Choosing moments to bound the energy of a C₁₀H₁₀ non-Kekulé diradical with one square in the Hubbard model

The molecule is C₁₀H₁₀, with the SMILES [CH2]C1=CC([CH2])=C1C(=C)C=C. Its 10 carbons, numbered in that order, have one π orbital each, and the 10 bonds are 1–2–3–4–5, 6–7–8, 9–10, 2–6, 4–6 and 7–9. The Hamiltonian is H = −t Σ hᵢⱼ + U Σ nᵢ↑nᵢ↓, where hᵢⱼ = Σσ (c†ᵢσ cⱼσ + h.c.) hops along a bond. Here t = 1 and U = 3, so energies are in units of t.

E₀ is the lowest energy of this finite lattice model with 10 π electrons. Which of 11 families of constraints raise a lower bound on it most cheaply?

Bounds are rounded outwards (lower ones down, upper ones up), and in the table of candidates, shares between 1.5% and 2% are rounded down. Unless stated otherwise, gaps and percentages come from the printed numbers.

The Hückel levels are ±2.404, ±1.646, ±1, ±0.715 and 0 (twice), so 10 free electrons leave an open shell, with two in the two orbitals at 0, at a total of −11.53. With the interaction, the best determinant found, with Sᶻ = 1, gives E₀ ≤ −5.5941, and a Lanczos vector of spin 1 over 63,504 determinants gives E₀ ≤ −6.4047. Their difference, 0.8106, serves as the correlation energy.

A ground state makes the matrix ⟨A†B⟩ positive semidefinite for A, B in any list of operators, and has ⟨A†(Σnᵢ − 10)⟩ = 0, so the least ⟨H⟩ under these conditions is a lower bound. The first list has 1, cᵢσ, nᵢ, nᵢ↑nᵢ↓, cᵢ↑cᵢ↓, the spins Sᵢ and their adjoints. Averaging over spin rotations, particle–hole conjugation and the symmetry (1↔5, 2↔4) leaves 148 unknown moments, and the bound is −11.5299, which up to rounding is no better than dropping the interaction. No state has the optimal moments found. They make atom 9 empty, single and double with probabilities p₀ = 0.000, p₁ = 1.000 and p₂ = 0.000, for which Cauchy–Schwarz limits √(⟨h₇₉⟩² + ⟨h₉,₁₀⟩²) to √(8p₁)(√p₀ + √p₂) = 0.00, yet they have √(0.795² + 1.833²) = 2.00.

At atom 2 the equations of motion are
  [c₂↑, H] = −c₁↑ − c₃↑ − c₆↑ + 3n₂↓c₂↑,
  [n₂↓c₂↑, H] = 3n₂↓c₂↑ − (n₂↓c₁↑ − S⁻₂c₁↓ + c†₁↓c₂↑c₂↓) − (n₂↓c₃↑ − S⁻₂c₃↓ + c†₃↓c₂↑c₂↓) − (n₂↓c₆↑ − S⁻₂c₆↓ + c†₆↓c₂↑c₂↓).
They suggest some of these 11 candidates, each taken together with adjoints, spin-rotated images and i ↔ j:
- Hubbard operators: nᵢ↓cᵢ↑ on the 10 atoms
- bond hops: c†ᵢσ cⱼσ′ on the 10 bonds
- bond pairs: cᵢσ cⱼσ′ on the 10 bonds
- spin-dressed electrons: Sᶻᵢcⱼ↑ + S⁻ᵢcⱼ↓ on the 10 bonds
- charge-dressed electrons: nᵢcⱼ↑ on the 10 bonds
- assisted hops: Σσ (nᵢ,−σ − ½)c†ᵢσ cⱼσ on the 10 bonds
- distant spin dressings: Sᶻᵢcₖ↑ + S⁻ᵢcₖ↓ on the 12 pairs i, k two bonds apart
- distant charge dressings: nᵢcₖ↑ on the 12 pairs i, k two bonds apart
- three-site operators: the spin-½ parts of c†cc, one factor per atom, on the 14 connected triples
- three-site density matrices: ρ ⪰ 0 on the 14 connected triples
- stationarity conditions: ⟨[H, A†B]⟩ = 0, true of any eigenstate, for A and B of the form cᵢ↑ or nᵢ↓cᵢ↑

Each round tries every candidate left. The table gives the share of the remaining gap that it closes, and in brackets the moments that it adds. Of those that close at least 2% and a third of the round's largest share, the best per added moment is kept. A row ends when its family is kept. We stop after six rounds. Figures for sets whose bounds aren't printed use unrounded values.

candidate | round 1 | round 2 | round 3 | round 4 | round 5 | round 6
Hubbard operators | 84% (44)
bond hops | 75% (145) | 2% (145) | 11% (135) | 0.1% (117) | 3% (38) | 1.6% (38)
bond pairs | 47% (54) | 0% (54) | 0% (44) | 0% (44) | 4% (4) | 1.9% (4)
spin-dressed electrons | 0% (98) | 60% (139)
charge-dressed electrons | 61% (98) | 16% (139) | 6% (205) | 6% (279) | 20% (410) | 18% (410)
assisted hops | 46% (295) | 0% (288) | 0% (288) | 0% (288) | 1.9% (232) | 1% (232)
distant spin dressings | 0% (125) | 37% (176) | 46% (280)
distant charge dressings | 0% (125) | 6% (176) | 1.6% (283) | 1% (427) | 8% (564) | 7% (564)
three-site operators | 0% (677) | 13% (851) | 48% (1127) | 27% (1453)
three-site density matrices | 69% (340) | 18% (316) | 35% (270) | 7% (252) | 8% (160) | 7% (160)
stationarity conditions | 0% (58) | 0% (41) | 1% (41) | 1% (41) | 10% (31)

round | added | moments | largest block | seconds for the kept set | E₀ ≥ | gap/correlation energy
1 | Hubbard operators | 192 | 16 | 0.06 | −7.2267 | 101%
2 | spin-dressed electrons | 331 | 30 | 0.1 | −6.7352 | 41%
3 | distant spin dressings | 611 | 47 | 0.3 | −6.5837 | 22%
4 | three-site operators | 2064 | 101 | 6.7 | −6.5362 | 16%
5 | stationarity conditions | 2095 | 101 | 8.5 | −6.5233 | 15%
6 | charge-dressed electrons | 2505 | 115 | 12 | −6.5020 | 12%

The spin-dressed electrons work together with the Hubbard operators: they raise the bound by under 0.001 in round 1, but by 0.4915 in round 2. Once the Hubbard operators are in, the gain from bond hops falls from 3.846 to 0.017. Leaving one family out of the final set multiplies its gap by 2.1 (Hubbard operators), 2.8 (spin-dressed electrons), 1.21 (distant spin dressings), 1.71 (three-site operators), 1.09 (stationarity conditions) and 1.22 (charge-dressed electrons).

Here are some uncertified moments of the optima found, beside the symmetry-averaged trial state's. Spin correlations are left out where the energy needn't fix them yet.

moment | round 1 | round 2 | round 6 | trial state
⟨n₁↑n₁↓⟩ | 0.069 | 0.080 | 0.085 | 0.089
⟨n₂↑n₂↓⟩ | 0.134 | 0.136 | 0.146 | 0.147
⟨n₃↑n₃↓⟩ | 0.075 | 0.090 | 0.098 | 0.100
⟨n₆↑n₆↓⟩ | 0.097 | 0.117 | 0.128 | 0.129
⟨n₇↑n₇↓⟩ | 0.138 | 0.141 | 0.150 | 0.151
⟨h₁₂⟩ | 1.242 | 1.220 | 1.229 | 1.242
⟨h₂₃⟩ | 0.885 | 0.846 | 0.833 | 0.825
⟨h₂₆⟩ | 0.758 | 0.737 | 0.736 | 0.717
⟨h₆₇⟩ | 0.936 | 0.954 | 0.944 | 0.912
⟨h₇₈⟩ | 1.190 | 1.165 | 1.200 | 1.229
⟨S₁·S₂⟩ | – | −0.393 | −0.375 | −0.375
⟨S₂·S₃⟩ | – | −0.243 | −0.183 | −0.187
⟨S₂·S₆⟩ | – | −0.204 | −0.139 | −0.135
⟨S₆·S₇⟩ | – | −0.264 | −0.212 | −0.196

The mean occupations per one-electron orbital, each rounded on its own, are:

level | round 1 | round 2 | round 6 | trial state
−2.404 | 1.955 | 1.917 | 1.920 | 1.916
−1.646 | 1.910 | 1.881 | 1.873 | 1.869
−1.000 | 1.800 | 1.799 | 1.791 | 1.788
−0.715 | 1.690 | 1.742 | 1.744 | 1.748
0.000 | 1.000 | 1.000 | 1.000 | 1.000
0.715 | 0.310 | 0.258 | 0.255 | 0.252
1.000 | 0.200 | 0.201 | 0.209 | 0.212
1.646 | 0.090 | 0.119 | 0.127 | 0.131
2.404 | 0.045 | 0.083 | 0.080 | 0.084

With the multipliers checked in interval arithmetic, the families kept give −6.5020 ≤ E₀ ≤ −6.4047. For other values of U, here is the bracket with the first list and Hubbard operators, and the share of it that one more family closes.

U | 1 | 2 | 4 | 8 | 16
E₀ ≤ | −9.434 | −7.737 | −5.378 | −3.126 | −1.643
E₀ ≥ | −9.741 | −8.333 | −6.347 | −4.155 | −2.358
bond hops | 0% | 1% | 3% | 3% | 2%
bond pairs | 0% | 0% | 0% | 0% | 0%
spin-dressed electrons | 63% | 62% | 58% | 59% | 61%
charge-dressed electrons | 13% | 15% | 17% | 18% | 16%
assisted hops | 0% | 0% | 0% | 0% | 0%
distant spin dressings | 46% | 40% | 34% | 25% | 14%
distant charge dressings | 12% | 8% | 4% | 1% | 0.2%
three-site operators | 10% | 12% | 13% | 10% | 5%
three-site density matrices | 9% | 14% | 22% | 29% | 33%
stationarity conditions | 0% | 0% | 0% | 0% | 0%